Contact forces on a line: energy bounds for ABCD with masses 4 : 3 : 4 : 4

Particles on a continuous line, at zero total momentum, have H = Σpᵢ²/2mᵢ − Σgᵢⱼ δ(xᵢ − xⱼ), with ħ = 1, masses m_A = 4, m_B = 3, m_C = 4 and m_D = 4, and couplings g_AB = 3, g_AC = 1, g_AD = 4, g_BC = 1, g_BD = 0 and g_CD = 1. Bound the bottom E of the spectrum of ABCD, and test its stability.

Bounds given as decimals are rounded outwards (lower ones down, upper ones up), and decimal values of ε down. Percentages come from the printed numbers.

Pairs. If the kinetic energy is shared out as Σaᵢⱼpᵢⱼ², with pᵢⱼ conjugate to xᵢ − xⱼ, each attractive pair contributes at least −g²/4a. With μ the reduced mass, the naive a = 1/(6μ) drops the pairs' overall motion, and Hall and Post's a = (mᵢ + mⱼ)/(2μΣm) does not. Their optimized version also mixes spectators' momenta into each pᵢⱼ (particles are numbered alphabetically). Percentages are gaps to the best upper bound, relative to its size.
The attractive pairs AB, AC, AD, BC and CD get a = (7/72, 1/12, 1/12, 7/72, 1/12) and E ≥ −162/7 − 3 − 48 − 18/7 − 3 = −558/7 (149%), or a = (49/360, 2/15, 2/15, 49/360, 2/15) and E ≥ −810/49 − 15/8 − 30 − 90/49 − 15/8 ≥ −52.12 (63%). With p₁₂ = (p₁ − p₂)/2 + (22/135)p₃ + (17/54)p₄, p₁₃ = (p₁ − p₃)/2 + (38/167)p₂ + (101/334)p₄, p₁₄ = (p₁ − p₄)/2 + (23/146)p₂ + (7/146)p₃, p₂₃ = (p₂ − p₃)/2 + (16/211)p₁ + (8/211)p₄ and p₃₄ = (p₃ − p₄)/2 − (47/174)p₁ − (53/348)p₂, the shares can be a = (0.2384, 0.09054, 0.2335, 0.09882, 0.08746), rounded down, and E ≥ −34.72 (8.6%).

Orderings. Cut space into the orderings of the particles, and split each contact's g into shares y and y′ for the two orderings that meet there. In one ordering, give the particles numbers u that step up by y from left to right. Completing the squares |∂ᵢΨ + 2mᵢuᵢΨ|², with Σmu shifted to 0, absorbs those shares and leaves the energy ε = −2[Σmu² − (Σmu)²/Σm], so E ≥ min ε. One choice is y = g/2. Another is Barta's, 2mᵢuᵢ = −∂ᵢ ln ψ for ψ = exp(−Σκᵢⱼ|xᵢ − xⱼ|) with κ = μg, and then ε is ψ's local energy. Mirror images are counted together.
Here κ = 36/7 (AB), 2 (AC), 8 (AD), 12/7 (BC), 0 (BD) and 2 (CD).
ordering | ε for y = g/2 | 2mu from ψ | its ε
ABCD | −28 | −106/7, 24/7, 12/7, 10 | −2131/49
ABDC | −268/15 | −106/7, 24/7, 6, 40/7 | −1921/49
ACBD | −26/5 | −106/7, −12/7, 48/7, 10 | −2419/49
ACDB | −26/5 | −106/7, −12/7, 10, 48/7 | −2419/49
ADBC | −146/5 | −106/7, 6, 24/7, 40/7 | −1921/49
ADCB | −194/5 | −106/7, 6, 16/7, 48/7 | −2041/49
BACD | −116/5 | −48/7, −34/7, 12/7, 10 | −1159/49
BADC | −356/5 | −48/7, −34/7, 6, 40/7 | −949/49
BCAD | −194/5 | −48/7, −16/7, −6/7, 10 | −1033/49
BDAC | −194/5 | −48/7, −10, 78/7, 40/7 | −1957/49
CABD | −358/15 | −40/7, −78/7, 48/7, 10 | −1957/49
CBAD | −374/5 | −40/7, −24/7, −6/7, 10 | −913/49
Halving is limited by CBAD, where u = (0, 1/2, 2, 4) and E ≥ −2[323/4 − (51/2)²/15] = −374/5 (134%). Barta's choice is limited by ACBD, and gives E ≥ −2419/49 (54%).

Best shares. Maximizing min ε, with y + y′ ≥ g at each contact, is a convex problem, whose solution is rounded here. The last column compares its multipliers with the orderings' probabilities in the best one-term trial state, each rounded so that they add up to 1.
ordering | y | ε | probability
ABCD | 2.01, −0.13, 0.86 | −32.48 | 0.053 / 0.042
ABDC | 2.21, 0.11, 0.14 | −32.37 | 0.079 / 0.073
ACBD | 1.35, 1.13, 0.06 | −32.57 | 0.042 / 0.034
ACDB | 1.35, 1.18, −0.06 | −32.29 | 0.059 / 0.051
ADBC | 2.31, −0.11, 0.26 | −32.22 | 0.095 / 0.095
ADCB | 2.19, −0.18, 0.74 | −32.40 | 0.088 / 0.081
BACD | 0.99, 0.83, 1.1 | −32.51 | 0.076 / 0.079
BADC | 0.79, 1.73, −0.1 | −32.61 | 0.119 / 0.136
BCAD | 0.94, 0.17, 1.81 | −32.45 | 0.093 / 0.103
BDAC | −0.07, 2.27, −0.35 | −32.35 | 0.115 / 0.110
CABD | −0.35, 2.2, 0.07 | −32.35 | 0.081 / 0.075
CBAD | 0.06, 0.8, 1.69 | −32.50 | 0.100 / 0.121
So E ≥ −32.61, and with six decimals in y, E ≥ −32.42 (1.4%, 0.1 s).

Upper bounds. The state exp(−Σ c × gap between neighbours) is continuous if each rate c depends only on the two groups that the gap separates, and an ordering then has weight Π1/c, as does its mirror image.
Barta's ψ has c = 106/7 (A|BCD), 48/7 (B|ACD), 40/7 (C|ABD), 10 (D|ABC), 82/7 (AB|CD), 118/7 (AC|BD) and 64/7 (AD|BC), and the weighted mean of its ε gives E ≤ −31.22. Rates (14, 7.5, 6.4, 11, 13, 16, 10) give −31.72, and a sum of six such terms gives −31.96 (6.5 s).

Result. The same method bounds the fragments, whose energies are the break-up thresholds. For the whole cluster, −32.42 ≤ E ≤ −31.96. The thresholds obey E(ABD) ≥ −24.99, E(ACD) ≥ −20.12, E(BC) + E(AD) ≥ −16.86 and E(ABC) ≥ −11.32, and the rest are no lower than the last, so ABCD is stable by at least 6.9.